Bottom of the lowest band, from local energies, in a hexagonal lattice with space group P3̄1c

A particle in the infinite continuum has H = −∇² + V, where

V = 0.5 C₁ − 0.2 C₂
C₁ = [sin x − sin y − sin(x − y)] sin z
C₂ = cos(2x − y + 2z) + cos(x − 2y − 2z) + cos(x + y − 2z)

The coordinates are the phases bᵢ·r of the cell's reciprocal basis, so ∇² = ∂x² + ∂x∂y + ∂y² + 0.5∂z², with energies in units of ħ²b₁²/2m. Reciprocal vectors G = (h, j, l) have integer entries, and |G|² = h² + hj + j² + 0.5l². Bound the least energy E₀, which is measured from V's mean.

Bounds are rounded outwards (lower ones down, upper ones up). Percentages come from the printed numbers.

Term by term V ≥ −(0.5×3 + 0.2×3) = −2.1, and subdividing the cell proves V ≥ v = −0.952. To improve on E₀ ≥ −0.952, write H = (∇ + ∇S)†·(∇ + ∇S) + ε, with S real and periodic. Here ε = V + ∇²S − |∇S|² is the local energy of exp(−S). The first term is nonnegative and annihilates exp(−S), so min ε ≤ E₀ ≤ max ε (Barta).

Build S from C₁ and C₂. Each symmetrized wave C below has −∇²C = tC, so its coefficient in ∇Cᵢ·∇Cⱼ is that in CᵢCⱼ times (tᵢ + tⱼ − t)/2.

wave | t | size at most
C₁ | 1.5 | 3
C₂ | 5 | 3
C₃ = cos x + cos y + cos(x − y) | 1 | 3
C₄ = cos 2z | 2 | 1
C₅ = cos(2x − y) + cos(x − 2y) + cos(x + y) | 3 | 3
C₆ = [cos x + cos y + cos(x − y)] cos 2z | 3 | 3
C₇ = cos 2x + cos 2y + cos(2x − 2y) | 4 | 3
C₈ = [sin 2x − sin 2y − sin(2x − 2y)] sin z | 4.5 | 3
C₉ = cos(2x − y − 2z) + cos(x − 2y + 2z) + cos(x + y + 2z) | 5 | 3
C₁₀ = [sin x − sin y − sin(x − y)] sin 3z | 5.5 | 3
C₁₁ = [cos 2x + cos 2y + cos(2x − 2y)] cos 2z | 6 | 3
C₁₂ = cos(3x − 2y + z) − cos(3x − y + z) − cos(2x − 3y − z) + cos(2x + y − z) + cos(x − 3y − z) − cos(x + 2y − z) | 7.5 | 6
C₁₃ = [sin 2x − sin 2y − sin(2x − 2y)] sin 3z | 8.5 | 3
C₁₄ = cos 3x + cos 3y + cos(3x − 3y) | 9 | 3
C₁₅ = cos(2x − y − 4z) + cos(x − 2y + 4z) + cos(x + y + 4z) | 11 | 3
C₁₆ = cos(3x − 2y + 3z) − cos(3x − y + 3z) − cos(2x − 3y − 3z) + cos(2x + y − 3z) + cos(x − 3y − 3z) − cos(x + 2y − 3z) | 11.5 | 6
C₁₇ = cos(4x − 2y + 4z) + cos(2x − 4y − 4z) + cos(2x + 2y − 4z) | 20 | 3

C₁² = 3/4 − (1/2) C₃ − (3/4) C₄ + (1/2) C₅ + (1/2) C₆ − (1/4) C₇ − (1/4) C₂ − (1/4) C₉ + (1/4) C₁₁, so |∇C₁|² = 9/8 − (1/2) C₃ − (3/8) C₄ + (1/8) C₇ + (1/4) C₂ + (1/4) C₉ − (3/8) C₁₁
C₁C₂ = −(1/2) C₁ + (1/2) C₈ + (1/2) C₁₀ − (1/4) C₁₂ − (1/2) C₁₃ + (1/4) C₁₆, so ∇C₁·∇C₂ = −(5/4) C₁ + (1/2) C₈ + (1/4) C₁₀ + (1/8) C₁₂ + (1/2) C₁₃ − (5/8) C₁₆
C₂² = 3/2 + C₁₄ + C₁₅ + (1/2) C₁₇, so |∇C₂|² = 15/2 + (1/2) C₁₄ − (1/2) C₁₅ − (5/2) C₁₇

For S = s₁C₁ + s₂C₂, ε has mean −1.125 s₁² − 7.5 s₂², and its terms include C₁ times 0.5 − 1.5 s₁ + 2.5 s₁s₂ and C₂ times −0.2 − 5 s₂ − 0.25 s₁².

The coefficients 1/3 and −0.04 would make ∇²S cancel V. Tuned for a term-by-term estimate, S = 0.31 C₁ − 0.045 C₂ gives
ε = −0.1233 + 0.000125 C₁ + 0.000975 C₂ + 0.04805 C₃ + 0.0360375 C₄ − 0.0120125 C₇ + 0.01395 C₈ − 0.024025 C₉ + 0.006975 C₁₀ + 0.0360375 C₁₁ + 0.0034875 C₁₂ + 0.01395 C₁₃ − 0.0010125 C₁₄ + 0.0010125 C₁₅ − 0.0174375 C₁₆ + 0.0050625 C₁₇.
The waves add up to at most 0.6512 in size, so E₀ ≥ −0.775.

Tuned for the true minimum, S = 0.26 C₁ − 0.039 C₂ gives
ε = −0.0874575 + 0.08465 C₁ − 0.0219 C₂ + 0.0338 C₃ + 0.02535 C₄ − 0.00845 C₇ + 0.01014 C₈ − 0.0169 C₉ + 0.00507 C₁₀ + 0.02535 C₁₁ + 0.002535 C₁₂ + 0.01014 C₁₃ − 0.0007605 C₁₄ + 0.0007605 C₁₅ − 0.012675 C₁₆ + 0.0038025 C₁₇.
At (0, π, π/2), ε ≈ −0.275, and subdivision proves −0.280 ≤ ε ≤ 0.31 everywhere.

Since min ε is concave in S, it can be maximized numerically, and then proved by subdivision. The listed waves join S in order of their terms' sizes in the last ε above. The shortfall is measured from the upper end of −0.13150 ≤ E₀ ≤ −0.13149, which Ritz's method and a Schur complement give in 485 fully symmetric functions (the ground state is positive, so it has that symmetry).

waves in S | rounded coefficients of C₁, C₂ | E₀ ≥ | relative shortfall | time
C₁ and C₂ | 0.26, −0.038 | −0.279 | 112% | 0.3 s
+ C₃, C₁₁ | 0.27, −0.037 | −0.248 | 89% | 0.2 s
+ C₈, C₉, C₁₆ | 0.30, −0.043 | −0.185 | 41% | 2.2 s
+ C₄, C₇, C₁₀, C₁₂, C₁₃ | 0.30, −0.043 | −0.162 | 23% | 0.5 s
+ C₅, C₆, C₁₄, C₁₅, C₁₇ | 0.31, −0.044 | −0.153 | 16% | 0.7 s
+ 17 more from the previous row's ε | 0.31, −0.044 | −0.1361 | 3.5% | 1.2 s

The dual of the first row minimizes the energy over densities subject only to the uncertainty relation ⟨−∇²⟩ ≥ (9/16) ⟨C₁⟩²/⟨9/8 − (1/2) C₃ − (3/8) C₄ + (1/8) C₇ + (1/4) C₂ + (1/4) C₉ − (3/8) C₁₁⟩ and those for other mixtures of C₁ and C₂. These means are uncertified:

mean of | relaxed density | ground state
C₁ | −0.93 | −0.50
C₂ | −0.091 | 0.050
−∇² | 0.17 | 0.13

Second-order perturbation theory gives −0.5²×(3/4)/1.5 − 0.2²×(3/2)/5 ≈ −0.1370, which is provably too low, by about 4.2% of |E₀|.